The spectral gap from a supersymmetric partner

On the line let W = x³/4 + 2x − 1/2 and H₋ = −d²/dx² + W² − W′. Its gap Δ is the slowest relaxation rate of the diffusion dX = −2W(X)dt + √2·dB. Bound Δ.

Bounds are rounded outwards (lower ones down, upper ones up). Percentages come from the rounded numbers as printed.

With Q = d/dx + W, H₋ = Q†Q annihilates the normalizable exp(−∫W). QQ† has the same spectrum without that zero, so Δ is the lowest level of H = QQ† = −d²/dx² + V, with V = W² + W′. Here V = x⁶/16 + x⁴ − x³/4 + 19x²/4 − 2x + 9/4.

As H = H₋ + 2W′ and
  2W′ − 4 = 3x²/2 ≥ 0
the Bakry–Émery bound is Δ ≥ 4.

For real w(x), integrating ‖ψ′ + wψ‖² by parts gives H = A†A + U, with A = d/dx + w and U = V + w′ − w². As A†A ≥ 0, Δ ≥ inf U, and a number lies under U if the difference can be written with no negative term.

With w = bx + a, U = x⁶/16 + x⁴ − x³/4 + (19/4 − b²)x² − (2ab + 2)x − a² + b + 9/4, and inf U is largest near a = −0.451 and b = 2.28. For w = 9x/4 − 9/20,
  w′ = 9/4 and w² = 81x²/16 − 81x/40 + 81/400
  U = x⁶/16 + x⁴ − x³/4 − 5x²/16 + x/40 + 1719/400
  U − 17/4 = (x − 1/2)²[(1/16)x²(x + 1/2)² + (33/32)(x + 25/66)² + 235/8448] + (1/32)(x + 7/80)² + 679/204800 ≥ 0
so Δ ≥ 17/4 = 4.25.

No orthogonality is needed for an upper bound on the partner. Take ψ = φ = e^(−5(x − 1/5)²/4), so that ψ′/φ = 1/2 − 5x/2. Averaging over the normalized φ², x is Gaussian with mean 1/5 and variance 1/5, so ⟨x⟩ = 1/5, ⟨x²⟩ = 6/25, ⟨x³⟩ = 16/125, ⟨x⁴⟩ = 106/625 and ⟨x⁶⟩ = 3076/15625. Then
  kinetic = ⟨25x²/4 − 5x/2 + 1/4⟩ = 3/2 − 1/2 + 1/4 = 5/4
  potential = ⟨x⁶/16 + x⁴ − x³/4 + 19x²/4 − 2x + 9/4⟩ = 769/62500 + 106/625 − 4/125 + 57/50 − 2/5 + 9/4 = 49061/15625
and Δ ≤ 5/4 + 49061/15625 < 4.390.

So 4.250 ≤ Δ ≤ 4.390, a gap of 3.2% of Δ itself. Numerically (uncertified) Δ ≈ 4.3831. On the same scale the lower bounds 4.000 and 4.250 miss it by 8.7% and 3.0%, and the upper by 0.16%.